Symmetry sectors of the Hubbard model on a star with four arms

The bonds ⟨ij⟩ are 1–2, 1–3, 1–4, 1–5. N electrons hop with amplitude −t, and a doubly occupied site costs U. Enclose the lowest eigenvalue E₀, and find its symmetry, for
  (a) N = 8; t = 1; U = 3 on site 1 and 8 elsewhere
  (b) N = 8; t = 1; U = 1 on site 1 and 6 elsewhere

Bounds are rounded outwards (lower ones down, upper ones up), and the distance from E₀ to the levels of any other sector is rounded down.

(a) Label an empty site 0 and a full one 2, and order the creation operators by site, ↑ before ↓. A symmetry relabels them, and reordering gives a sign. Take Sᶻ = 0, which every multiplet has. Split the 25 states by their signs under the site swap (2 3)(4 5), the site swap (2 4)(3 5) and ↑ ↔ ↓. In a sector, the amplitudes of a few configurations fix the rest, and each row below gives Hψ at one of them.

Sector (+ + +), on 22220, 222↑↓, 22↑2↓, 22↑↓2, ↑222↓, 02222: [[27, 0, 0, 0, −2, 0], [0, 19, 0, 0, 2, 0], [0, 0, 19, 0, 2, 0], [0, 0, 0, 19, 2, 0], [−1, 1, 1, 1, 24, −1], [0, 0, 0, 0, −8, 32]]. Its characteristic polynomial is x⁶ − 140x⁵ + 8078x⁴ − 246012x³ + 4172897x² − 37398992x + 138436280 = (x − 19)²(x⁴ − 102x³ + 3841x² − 63232x + 383480). At x = 17.87 − u, x⁴ − 102x³ + 3841x² − 63232x + 383480 is u⁴ + 30.52u³ + 288.8014u² + 845.54…u + 5.10…, which has no zero for u ≥ 0, and at x = 17.88 it has the other sign, about −3.32. The factor x − 19 vanishes at 19. So the lowest root lies between 17.87 and 17.88.

Sector (+ + −), on ↑222↓: one level, 24.

Sector (+ − +), on 22220, 222↑↓, ↑222↓: [[27, 0, −2], [0, 19, 2], [−1, 1, 24]]. Its polynomial is x³ − 70x² + 1613x − 12220. At x = 18.61 − u, it is −(u³ + 14.17u² + 46.5963u + 0.0766…), and at x = 18.62 it is about 0.39. So the lowest root lies between 18.61 and 18.62.

Sector (+ − −), on 22↑2↓, 22↑↓2, ↑222↓: [[19, 0, 2], [0, 19, 2], [1, 1, 24]]. Its polynomial is x³ − 62x² + 1269x − 8588 = (x − 19)(x² − 43x + 452). The lowest root is 43/2 − √41/2 ≈ 18.2984.

Sector (− + +), on 22220, 22↑2↓, ↑222↓: [[27, 0, −2], [0, 19, 2], [−1, 1, 24]]. Its polynomial is that of (+ − +).

Sector (− + −), on 222↑↓, 22↑↓2, ↑222↓: [[19, 0, 2], [0, 19, −2], [1, −1, 24]]. Its polynomial is that of (+ − −).

Sector (− − +), on 22220, 22↑↓2, ↑222↓: [[27, 0, −2], [0, 19, −2], [−1, −1, 24]]. Its polynomial is that of (+ − +).

Sector (− − −), on 222↑↓, 22↑2↓, ↑222↓: [[19, 0, 2], [0, 19, 2], [1, 1, 24]]. Its polynomial is that of (+ − −).

So 17.87 ≤ E₀ ≤ 17.88, in sector (+ + +). Every level of the other sectors is at least 0.41 higher. Under ↑ ↔ ↓, total spin S has the sign (−1)^(N/2 − S), and only S = 0 and 1 occur. The spin is 0.

(b) Split the 25 states by their signs under the site swap (2 3)(4 5), the site swap (2 4)(3 5) and ↑ ↔ ↓.

Sector (+ + +), on 22220, 222↑↓, 22↑2↓, 22↑↓2, ↑222↓, 02222: [[19, 0, 0, 0, −2, 0], [0, 13, 0, 0, 2, 0], [0, 0, 13, 0, 2, 0], [0, 0, 0, 13, 2, 0], [−1, 1, 1, 1, 18, −1], [0, 0, 0, 0, −8, 24]]. Its polynomial is x⁶ − 100x⁵ + 4100x⁴ − 88298x³ + 1054411x² − 6625658x + 17131192 = (x − 13)²(x⁴ − 74x³ + 2007x² − 23610x + 101368). At x = 11.84 − u, x⁴ − 74x³ + 2007x² − 23610x + 101368 is u⁴ + 26.64u³ + 219.6336u² + 566.25…u + 5.08…, and at x = 11.85 it is about −0.55. The factor x − 13 vanishes at 13. So the lowest root lies between 11.84 and 11.85.

Sector (+ + −), on ↑222↓: one level, 18.

Sector (+ − +), on 22220, 222↑↓, ↑222↓: [[19, 0, −2], [0, 13, 2], [−1, 1, 18]]. Its polynomial is x³ − 50x² + 819x − 4382. At x = 12.6 − u, it is −(u³ + 12.2u² + 35.28u + 0.224), and at x = 12.61 it is about 0.13. So the lowest root lies between 12.6 and 12.61.

Sector (+ − −), on 22↑2↓, 22↑↓2, ↑222↓: [[13, 0, 2], [0, 13, 2], [1, 1, 18]]. Its polynomial is x³ − 44x² + 633x − 2990 = (x − 13)(x² − 31x + 230). The lowest root is 31/2 − √41/2 ≈ 12.2984.

Sector (− + +), on 22220, 22↑2↓, ↑222↓: [[19, 0, −2], [0, 13, 2], [−1, 1, 18]]. Its polynomial is that of (+ − +).

Sector (− + −), on 222↑↓, 22↑↓2, ↑222↓: [[13, 0, 2], [0, 13, −2], [1, −1, 18]]. Its polynomial is that of (+ − −).

Sector (− − +), on 22220, 22↑↓2, ↑222↓: [[19, 0, −2], [0, 13, −2], [−1, −1, 18]]. Its polynomial is that of (+ − +).

Sector (− − −), on 222↑↓, 22↑2↓, ↑222↓: [[13, 0, 2], [0, 13, 2], [1, 1, 18]]. Its polynomial is that of (+ − −).

So 11.84 ≤ E₀ ≤ 11.85, in sector (+ + +). Every level of the other sectors is at least 0.44 higher. The spin is 0.